Consistent marginals for the spin-(3/2, 1) Heisenberg chain with biquadratic exchange

Each cell n ∈ ℤ has spins aₙ and bₙ of lengths 3/2 and 1 (ħ = 1), and

H = Σₙ [aₙ·bₙ + bₙ·aₙ₊₁ − 0.5 [(aₙ·bₙ)² + (bₙ·aₙ₊₁)²]].

Bound the ground-state energy per cell, e, by requiring a cluster's density matrix to look translation invariant.

Gaps and percentages come from the printed, rounded numbers, unless stated otherwise.

On the consecutive sites a₁, b₁, a₂, b₂, a₃ (written a₁…a₃), sharing each term equally among its copies gives

K = (1/2) (a₁·b₁ + a₂·b₂ + b₁·a₂ + b₂·a₃) − (1/4) [(a₁·b₁)² + (a₂·b₂)² + (b₁·a₂)² + (b₂·a₃)²],

whose translates add up to H. The lowest sectors of K begin at −7.389 for total spin ½ (15 multiplets), −8.127 for 3/2 (24) and −8.7142 for 5/2 (24). So e ≥ −8.7142 (bounds are verified and rounded outwards). Averaged over translations, the true state has the same reduced density matrix (marginal) on a₁b₁a₂ and a₂b₂a₃, and minimizing ⟨K⟩ under that condition raises the bound to −8.6508. To see what matters, each row below requires one more operator to have the same mean on all its copies in the cluster. Each was picked for its gain and simplicity, from up to 13 tried at that step. Any last rows that gained almost nothing are left out.

operator | copies' means in the previous optimal density matrix | e ≥ | part of the full gain so far | lost if only this row is dropped (from unrounded values)
aₙ·bₙ | −2.08, −1.76 | −8.6725 | 66% | 5%
bₙ·aₙ₊₁ | −1.880, −1.959 | −8.6667 | 75% | 5%
(aₙ·bₙ)² | 4.844, 4.816 | −8.6663 | 76% | 11%
(bₙ·aₙ₊₁)² | 4.802, 4.853 | −8.6625 | 82% | 11%
{bₙ·aₙ, aₙ·aₙ₊₁} (anticommutator) | −8.22, −8.30 | −8.6604 | 85% | 3%
{aₙ·aₙ₊₁, aₙ₊₁·bₙ} (anticommutator) | −8.30, −8.21 | −8.6584 | 88% | 3%

The multipliers of these conditions add terms that cancel between translates. Rounded, they give the certificate

K′ = 0.95 a₁·b₁ + 0.05 a₂·b₂ + 0.05 b₁·a₂ + 0.95 b₂·a₃ + 0.05 (a₁·b₁)² − 0.55 (a₂·b₂)² − 0.55 (b₁·a₂)² + 0.05 (b₂·a₃)² + 0.05 {b₁·a₁, a₁·a₂} − 0.05 {b₂·a₂, a₂·a₃} − 0.05 {a₁·a₂, a₂·b₁} + 0.05 {a₂·a₃, a₃·b₂}.

The lowest sectors of K′ begin at −7.714 for total spin ½, −8.152 for 3/2 and −8.6584 for 5/2. So e ≥ −8.6584. The full −8.6508 uses all the conditions, in a separate certificate.

Matrix-product states of bond dimension χ give e ≤ −8.073 (χ = 2), −8.461 (χ = 4), −8.507 (χ = 8) and −8.508 (χ = 16 to 32). The best product state found has −6.750, so the correlation energy is about 1.758. The table's three lower bounds impose no condition, equal means for the terms of H, and equal marginals. The gap from the third to −8.508 is given relative to the correlation energy.

best cluster tried of each length | states | no condition | terms of H | marginals | gap | time
a₁b₁a₂ | 48 | −8.862 | −8.862 | −8.862 | 20% | 0.07 s
a₁…b₂ | 144 | −9.097 | −8.841 | −8.841 | 19% | 0.2 s
a₁…a₃ | 576 | −8.7142 | −8.6625 | −8.6508 | 8.1% | 0.4 s
a₁…b₃ | 1728 | −8.888 | −8.652 | −8.590 | 4.7% | 0.6 s
a₁…a₄ | 6912 | −8.650 | −8.595 | −8.540 | 1.8% | 6 s

Hence −8.540 ≤ e ≤ −8.508. The lower bound comes from the marginals on a₁…a₄, by a separate certificate that is not printed. On a₁…a₄, operators outside H close 63% of the gap left at −8.595.

uncertified mean | optimum on 5 spins | on 7 | trial state
aₙ·bₙ | −1.926 | −1.896 | −1.889
bₙ·aₙ₊₁ | −1.926 | −1.896 | −1.889
(aₙ·bₙ)² | 4.798 | 4.747 | 4.731
(bₙ·aₙ₊₁)² | 4.798 | 4.747 | 4.731
{bₙ·aₙ, aₙ·aₙ₊₁} | −8.274 | −7.933 | −7.793
{aₙ·aₙ₊₁, aₙ₊₁·bₙ} | −8.274 | −7.933 | −7.793

The optimum has entropy 2.59 bits on a₁…a₃ but 2.70 on a₁b₁a₂, a drop that no translation-invariant state can have. On a₁…a₄ the drop is 0.097 bits.

With coefficient g on O = (aₙ·bₙ)² + (bₙ·aₙ₊₁)², equal marginals within a₁…b₃ and freshly optimized trial states with χ ≤ 16 give:

g | e ≥ | e ≤ | product state | gap | ⟨O⟩ at the optimum | in the trial state
−0.25 | −6.220 | −6.158 | −4.875 | 4.8% | 9.405 | 9.321
−0.5 | −8.590 | −8.508 | −6.750 | 4.7% | 9.533 | 9.461
−0.75 | −10.982 | −10.883 | −8.625 | 4.4% | 9.601 | 9.534
−1 | −13.388 | −13.273 | −10.500 | 4.1% | 9.643 | 9.577
−1.5 | −18.223 | −18.074 | −14.250 | 3.9% | 9.689 | 9.622